The electric field gradient at As in cis-HNAsH from energy bounds alone

HNAsH is a chain H–N–As–H′ with dihedral angle τ (0° is cis), with z pointing from N to As and H in the yz plane on the +y side. It has N–H = 1.03 Å, N–As = 1.71 Å, As–H′ = 1.57 Å, ∠HNAs = 114°, ∠H′AsN = 103° and τ = 0°. Ĥ is the Coulomb Hamiltonian of 8 electrons (34 more are frozen) in 8 orbitals: 14a′² 15a′² 16a′² 5a″² of Hartree–Fock (RHF) in cc-pVDZ, and the 4 virtual combinations closest to the STO-3G space. Its rounded integrals define a finite-basis problem, not the continuum one. Energies are in mEh, with totals counted from E(RHF) = −2289.718 Eh. The Fock levels are 14a′ −600 (43% on N), 15a′ −444 (71% on N), 16a′ −395 (54% on As), 5a″ −390 (58% on N), 6a″ 114 (58% on As), 17a′ 329 (56% on As), 18a′ 431 (55% on As) and 19a′ 614 (52% on H). Percentages are uncertified weights of orbitals on atoms and, below, of vectors in excitations i → a of the RHF determinant (only the largest are listed).

ψ is the lowest of 924 ¹A′ states (in Cs), and A is the electric field gradient at As, Σq(3x² − r²)/r⁵ over all other charges q, about that nucleus (in a.u.). Operators are projected on these states. Enclose ⟨A⟩ in ψ from the concavity of the lowest energy of Ĥ + λA, using a sharp floor under the second level and these trial states, found anew at each λ in fixed orbitals: configuration interaction with at most a given number of unpaired electrons, the seniority. Bounds are rounded outwards. Widths are taken from the printed bounds; other table entries, intermediate steps and diagnostics use unrounded values.

As exceptions, the worked example's bounds on ⟨A⟩, its δ, each λ* and ratios quoted in the text come from the printed numbers. The Ritz bound U is rounded up, and Temple's L down.

Shell by shell, RHF gives 0.353 (nuclei and frozen electrons) + 2×0.895 (14a′) + 2×1.024 (15a′) + 2×1.245 (16a′) − 2×2.096 (5a″) ≈ 2.49. A's spectrum lies between A₋ = −14.5 and A₊ = 18.5. With ψ as a trial state, the lowest ¹A′ level of Ĥ + λ(A − 2.5) obeys E₀(λ) ≤ E₀(0) + λ(⟨A⟩ − 2.5). So ⟨A⟩ is enclosed by a Ritz bound U ≥ E₀(0) and Temple's L = E − σ²/(β − E) ≤ E₀(±λ), where E and σ are a trial state's mean energy and spread. β is the second level (at λ = 0, 79% 5a″ → 6a″) rounded down, and is proved by an untimed Cholesky factorization after lifting the lowest state. λ is in mEh per a.u.

Seniority 4 (750 functions) has U = −83.01. At λ = 5, L = −88.182 − 24.545²/(223 + 88.182) ≈ −90.12, so ⟨A⟩ ≥ 2.5 + (−90.12 + 83.01)/5 ≈ 1.0. At λ = −5, L = −82.429 − 24.065²/(232 + 82.429) ≈ −84.28, so ⟨A⟩ ≤ 2.5 + (−83.01 + 84.28)/5 ≈ 2.8.
λ | E | σ | β | L | ⟨A⟩
−20 | −108.03 | 39.0 | 215 | −112.76 | ≤ 4.0
−10 | −86.47 | 27.4 | 229 | −88.85 | ≤ 3.1
−5 | −82.43 | 24.1 | 232 | −84.28 | ≤ 2.8
−2 | −82.23 | 23.2 | 232 | −83.94 | ≤ 3.0
−1 | −82.53 | 23.1 | 232 | −84.23 | ≤ 3.8
0 | −83.02 | 23.1 | 232 | −84.71 | –
1 | −83.69 | 23.2 | 231 | −85.40 | ≥ 0.1
2 | −84.54 | 23.4 | 230 | −86.28 | ≥ 0.8
5 | −88.18 | 24.5 | 223 | −90.12 | ≥ 1.0
10 | −97.85 | 28.2 | 195 | −100.57 | ≥ 0.7
20 | −130.80 | 40.8 | 63 | −139.42 | ≥ −0.4

Summed over excited states, the uncertified curvature −E₀″(0) is χ = 2×4.86²/315 (79% 5a″ → 6a″) + 2×1.28²/510 (25% 16a′ → 18a′) + 2×1.03²/518 (21% 5a″² → 6a″²) + 2×2.05²/679 (33% 14a′ → 17a′) + … ≈ 0.186. If the uncertainty δ = U − L(0) = 1.70 and χ stayed constant, ±λ would give a width of 2δ/λ + χλ, which is least, 1.6, at λ* = √(3.40/0.186) ≈ 4.3. Of the actual 1.8, rounding aside, about 56% comes from curvature, 38% from the errors of L and the rest from the error of U.

For each trial space, trying round λ in a range set by λ*, the excitation gap and A's spread, and with the width in units of 0.572, the distance from RHF's 2.492 to the uncertified true 1.920:
trial | dimension | ms each | δ | λ* | best λ tried | lower | upper | width
RHF | 1 | <0.1 | 410 | 66 | 10, −20 | A₋ | A₊ | 58
seniority 0 | 70 | 0.3 | 140 | 39 | 10, −20 | A₋ | 13 | 48
seniority 2 | 390 | 4 | 87 | 31 | 10, −20 | −9 | 10 | 33
seniority 4 | 750 | 25 | 1.7 | 4.3 | ±5 | 1.0 | 2.8 | 3.1
seniority 6 | 910 | 53 | 0.081 | 0.93 | ±1 | 1.74 | 2.10 | 0.63

From seniority 4 to seniority 6, δ shrinks 21-fold and the width 5.0-fold. The RHF value, 2.492, is first excluded by seniority 6, and that proves that correlation in this space lowers ⟨A⟩ by 0.39 to 0.76 a.u. ⟨A⟩ is positive, as seniority 4 is the first to prove. Of the uncertified shift, −0.572, changes of occupation (chiefly 16a′ −0.027, 5a″ −0.103, 6a″ +0.106, 17a′ +0.027 and 18a′ +0.025) supply −0.273. The other −0.299 is off-diagonal, A_pq times the density matrix, with its largest terms from 5a″–6a″ (2×3.34×(−0.0265) ≈ −0.18), 16a′–18a′ (2×1.22×(−0.0410) ≈ −0.10) and 14a′–17a′ (2×1.54×0.0114 ≈ 0.035).

Varying N–As, with new orbitals, seniority 6 gives:
N–As | RHF value | β − U | δ | λ | lower | upper
1.50 Å | 3.22 | 380 | 0.085 | ±1 | 2.57 | 2.92
1.71 Å | 2.49 | 315 | 0.081 | ±1 | 1.74 | 2.10
2.00 Å | 1.39 | 242 | 0.21 | ±2 | 0.86 | 1.47
2.30 Å | −2.58 | 178 | 0.10 | ±1 | 0.78 | 1.16
2.70 Å | −6.5 | 109 | 0.32 | ±2 | 1.00 | 1.50

So ⟨A⟩ falls at each step up to 2.00 Å.